Ground state of 16 particles with the inverse-cube repulsion 1/r³ on a prolate spheroid

16 identical classical particles lie on the spheroid ρ² + (z/1.5)² = 1 (ρ is the distance from the z axis). Each of the 120 pairs adds v = 1/r³, with r the straight-line distance. Enclose the lowest energy E₀ over all configurations.

Bounds are rounded outwards (lower ones down, upper ones up). Gaps come from the printed bounds, and shares of the gap are rounded so that they add up.

The tangent in r² at r = 2.19 gives v ≥ 0.23801 − 0.029777r² (rounded outwards). All points lie in a ball of squared radius 2.25, so Σ_pairs r² ≤ 576, and E₀ ≥ 11.4. A regular 16-gon at ρ = 1 has the distances 0.39, 0.765, 1.111, 1.414, 1.663, 1.848, 1.962, 2. Unrounded, they give v = 16.83, 2.230, 0.7289, 0.3536, 0.2175, 0.1585, 0.1325, 0.1250, so E₀ ≤ 332.

The best of 600 numerical descents (point group C2), with its particles grouped by place on the meridian, and with distances and energies from the unrounded positions:
particles | ρ | z | azimuths φ (°) | nearest r | Σv within
1 | 0.375 | 1.39 | 329 | 0.946 | 0
1 | 0.559 | 1.243 | 151 | 0.946 | 0
2 | 0.81 | 0.87 to 0.89 | 69 245 | 0.99 | 0.24
4 | 0.91 to 0.99 | 0.18 to 0.61 | 0 120 184 297 | 1 to 1.06 | 2.40
4 | 0.91 to 0.99 | −0.61 to −0.18 | 54 174 237 350 | 1 to 1.06 | 2.40
2 | 0.81 | −0.89 to −0.87 | 105 289 | 0.99 | 0.24
1 | 0.559 | −1.243 | 23 | 0.946 | 0
1 | 0.375 | −1.39 | 205 | 0.946 | 0
Pairs between rows add 41.49. The total, verified and rounded up, gives E₀ ≤ 46.77.

Let K(x, x′) = Σ_m K_m(s, s′) cos m(φ − φ′), s being the place on the meridian. If each K_m is a positive semidefinite form in a few functions of s, then Σ_ij K, with i = j included, is a sum of squares. Subtracting it and sharing the one-body terms among the pairs gives E₀ ≥ 120 min [v − 2K(x, x′) + W(x) + W(x′)] with W = −K(x, x)/15. With functions adapted to the trial configuration above, a semidefinite program picks K at sampled positions, and the minimum is then bounded rigorously on small cells that cover all positions. Its dual, the relaxed optimum, is a pair distribution that no configuration need have. The table gives its (uncertified) particle count and mean z in zones cut midway between the rows above, omitting zones with under 0.01 and merging neighbours whose means nearly coincide. Gaps are relative to 16a|v′(a)| = 48.4, with a = 0.997 the median nearest distance.
functions for m = 0, 1, … | relaxed optimum | lower bound | gap | seconds
4 2 1 | 2.94 at 1.49, 0.01 at 1.18, 0.05 at 0.83, 5.09 at 0.32, 4.87 at −0.32, 0.04 at −0.84, 0.01 at −1.18, 2.99 at −1.49 | 30.3 | 34% | 7.3
6 4 2 1 | 0.19 at 1.47, 4.17 at 1.08, 4.06 at 0.11, 3.27 at −0.14, 4.12 at −1.08, 0.19 at −1.47 | 40.52 | 13% | 7.6
8 6 5 3 2 | 0.68 at 1.48, 1.01 at 1.22, 2.41 at 0.92, 4.35 at 0.29, 3.41 at −0.36, 2.48 at −0.92, 0.99 at −1.23, 0.67 at −1.48 | 46.01 | 1.6% | 7.5
11 9 7 6 5 3 2 1 | 0.99 at 1.45, 0.42 at 1.21, 2.89 at 0.91, 3.82 at 0.29, 3.58 at −0.3, 2.85 at −0.91, 0.5 at −1.21, 0.95 at −1.45 | 46.28 | 1.0% | 7.8
13 12 11 10 9 7 6 5 3 2 | 0.93 at 1.44, 0.77 at 1.19, 2.54 at 0.91, 3.94 at 0.3, 3.61 at −0.32, 2.51 at −0.91, 0.8 at −1.19, 0.9 at −1.45 | 46.36 | 0.85% | 18

Of the best kernel's gap of 0.41 (with shares from unrounded values), 29% is the trial's Σ_ij K, led by m = 2 (8%), m = 4 (7%) and m = 6 (5%). Passing from sampled positions to whole cells loses 17%, and the rest is pairs above the minimum.

The number n of particles with |z| < 1.5 cos(11π/32) ≈ 0.707 is 8 in the trial and 7.34 in the best kernel's relaxed optimum. Adding up the table's zones by their means would give 7.55, but the cut runs through a zone. Once n is fixed, pairs with two, one or no particles there can have separate minima. For n = 8 a new kernel gives 28 × 0.38643 + 64 × 0.3865 + 28 × 0.38646 ≥ 46.37. One more kernel is made for n = 0 to 7 together and one for n = 9 to 16 together (47 s in all), and each n takes the best bound from any kernel, the earlier ones included:
n | E, at least
0 to 5 | 46.38
6 to 9 | 46.37
10 to 11 | 46.38
12 to 14 | 46.39
15 to 16 | 46.40
No value of n is ruled out. In all, 46.37 ≤ E₀ ≤ 46.77, a gap of 0.83% against the tangent's 73%.